A moment bootstrap for the attractive Hubbard model on the honeycomb bilayer at n = 1

Spin-½ electrons move on an infinite two-dimensional lattice with sites A, B, C and D in each cell. Each cell's bonds, with the far end's cell offset in brackets, are of two types:
  α: A–B, C–D, B–A(1,0), D–C(1,0), B–A(0,1), D–C(0,1), with t = 1
  β (between the layers): A–C, B–D, with t = 0.7
Each site has four bonds.

  H = −Σ_bonds t T_ij + Σ_sites (U/2) q_i²,

with T_ij = Σ_σ (c†_iσ c_jσ + h.c.) and q_i = n_i − 1. Here U = −2. There is n = 1 electron per site, and e is the ground-state energy per site. Which families of operators raise the lower bound on e most?

Bounds on e are rounded outwards (lower ones down, upper ones up). Gaps and percentages come from the rounded bounds.

For any operators O_a, the matrix ⟨O_a† O_b⟩ is positive semidefinite. The expectation values (moments) of a ground state averaged over the symmetries of H, particle–hole included, obey this. So the least energy of all symmetric moments that do, and that have the given density, is a lower bound, which a sum of squares certifies. Sites are named by position, so B10 is site B of cell (1,0). The equation of motion
  [c↑(A11), H] = −[c↑(B01) + c↑(B10) + c↑(B11)] − 2(n↓(A11) − ½) c↑(A11) − 0.7 c↑(C11)
suggests which O to try.

Positive density matrices on single bonds, kept throughout, give e ≥ −4.2337. At that optimum the amplitudes g = ⟨c†_i↑ c_j↑⟩ around a site have Σg² = 4 × 0.4955² ≈ 0.982, above Pauli's limit ⟨n↑⟩(1 − ⟨n↑⟩) = 0.500 × 0.500 ≈ 0.250. Operators are taken from windows: those of radius 0 to 2, counted in bonds, around the sites A00 B00 C00 D00 A01 hold 5, 14 and 31 sites. Taking as O every c_i and c†_i in the largest window gives −2.5723. That optimum has Σg² = 3 × 0.2606² + 0.0586² ≈ 0.207. The site is empty, spin up, spin down or doubly occupied with probabilities 0.4634, 0.0366, 0.0366 and 0.4634, for which Cauchy–Schwarz allows 0.0366(√0.4634 + √0.4634)² ≈ 0.068, so no state has these moments. Adding b_iσ = (2n_i,−σ − 1)c_iσ gives −2.2485. With windows of radius 0, 1 and 2 this bound is −2.7892, −2.3166 and −2.2485.

Upper bounds come from trial states. Uncorrelated sites, filled at random so as to minimize just the on-site terms, have energy −1. A Hartree–Fock state (densities that differ by up to 0.58 on equivalent sites) gives e ≤ −2.1037. Separate strips holding 7/8 of the bonds, in matrix-product states of bond dimension 50, give e ≤ −1.9038. A gap is the distance from a lower bound to −2.1037, relative to the energy −1 + 2.1037 = 1.1037 gained over the uncorrelated sites.

Each round now tries every remaining family and keeps the best. One-site operators fill the window of radius 2, and the others that of radius 1, which has 18 bonds. Here a pair i, j is a bond; a triple i, j, k is any three connected sites; l is two bonds from i; S is the spin. Adjoints and all spin components are included. The 4-site ρ is the density matrix of the sites A00 B00 C00 D00. A ground state also has ⟨[H, O]⟩ = 0, which is tried for number-conserving O of low degree whose equation needs no new moments. Each entry is the rise of the rounded lower bound, in percent of the distance 0.1448 from −2.2485 to the upper bound, and 0 stands for anything under 0.05.
family | new moments at first | round 1 | round 2 | round 3 | round 4 | round 5 | round 6
{n_i, n_i², S_i, c†_i c_j} | 186 | 0 | 0 | 0 | 0.2 | 0 | 0
{c_i c_i, c_i c_j} | 69 | 0 | 0 | 0 | 0 | 0.1 | 0.1
q_i c_j | 100 | 4.1 | 3.2 | 1.2 | kept | kept | kept
S_i c_j | 134 | 4.8 | kept | kept | kept | kept | kept
c†_i c_j c_j | 99 | 1.1 | 1.1 | 0.6 | 5.6 | kept | kept
S_i S_j | 67 | 0 | 0 | 0 | 0 | 0 | 0
{c†_i b_j, b†_i b_j} | 367 | 0 | 0 | 0 | 0 | 0 | 0
S_i b_j | 134 | 4.1 | 3.6 | kept | kept | kept | kept
c_i c_j c_k | 268 | 0 | 0 | 0 | 0 | 0 | 0
c_i c_l | 128 | 0 | 0 | 0 | 0 | 0 | 0
4-site ρ | 160 | 0 | 0 | 0.1 | 0 | 0.1 | 0.2
⟨[H, O]⟩ = 0 | 0 | 0.1 | 0.1 | 0.1 | 0 | 2.6 | kept
Once q_i c_j is in, the gain from c†_i c_j c_j grows from 0.6% to 5.6%. Once c†_i c_j c_j is in, the gain from ⟨[H, O]⟩ = 0 grows from 0% to 2.6%.

In the ladder each row adds to those above it. The last columns are some uncertified means at one optimum. Sums and limits use their unrounded values.
added | moments | largest matrix | seconds for this solve alone | lower bound | gap | q_i² | T_ij on α | T_ij on β | S_i·S_j on α | S_i·S_j on β | Σg² | its Cauchy–Schwarz limit
bonds only | 13 | 4 | <0.1 | −4.2337 | 193% | 0.567 | 1.982 | 1.982 | −0.325 | −0.325 | 0.982 | 0.246
c_i | 23 | 31 | <0.1 | −2.5723 | 42% | 0.927 | 1.042 | 0.234 | −0.055 | −0.015 | 0.207 | 0.068
b_i | 46 | 62 | <0.1 | −2.2485 | 13% | 0.681 | 0.966 | 0.337 | −0.133 | −0.068 | 0.182 | 0.217
S_i c_j | 180 | 98 | 0.2 | −2.2416 | 12% | 0.668 | 0.969 | 0.342 | −0.062 | −0.006 | 0.183 | 0.222
S_i b_j | 415 | 134 | 0.8 | −2.2364 | 12% | 0.657 | 0.972 | 0.346 | −0.065 | −0.007 | 0.185 | 0.225
q_i c_j | 621 | 170 | 2 | −2.2346 | 12% | 0.655 | 0.973 | 0.345 | −0.066 | −0.007 | 0.185 | 0.226
c†_i c_j c_j | 880 | 206 | 2 | −2.2265 | 11% | 0.643 | 0.982 | 0.315 | −0.071 | −0.008 | 0.187 | 0.229
⟨[H, O]⟩ = 0 | 880 | 206 | 2 | −2.2228 | 11% | 0.631 | 0.990 | 0.305 | −0.076 | −0.008 | 0.190 | 0.233
4-site ρ | 994 | 206 | 3 | −2.2225 | 11% | 0.630 | 0.991 | 0.301 | −0.076 | −0.008 | 0.190 | 0.233
all the others at once | 2378 | 225 | 20 | −2.2222 | 11% | 0.630 | 0.991 | 0.302 | −0.076 | −0.008 | 0.190 | 0.233
A spin with four neighbours has Σ_j S_i·S_j ≥ −1.5. In the row 'c_i', a site holds a spin with probability 0.073, which allows −0.110, yet the sum is −0.180. The later rows respect this to 0.01.

From the bound −2.2225 after round 6, leaving out c_i costs 0.2108; b_i costs 0.0699; c†_i c_j c_j costs 0.0120; q_i c_j costs 0.0102; S_i c_j costs 0.0070; ⟨[H, O]⟩ = 0 costs 0.0039; S_i b_j costs 0.0004; 4-site ρ costs 0.0003.

The gap 0.1185 of the best bound splits among the terms of H by the difference of their uncertified means:
term | coefficient per site | mean in the bound | in the best trial state | part of the gap
q_i² | −1 | 0.6304 | 0.5420 | 0.0884
T_ij on α bonds | −1.5 | 0.9907 | 0.9790 | 0.0176
T_ij on β bonds | −0.35 | 0.3019 | 0.2667 | 0.0123
These approximate parts add up to 0.1183.

Result: −2.2222 ≤ e ≤ −2.1037, a gap of 11%.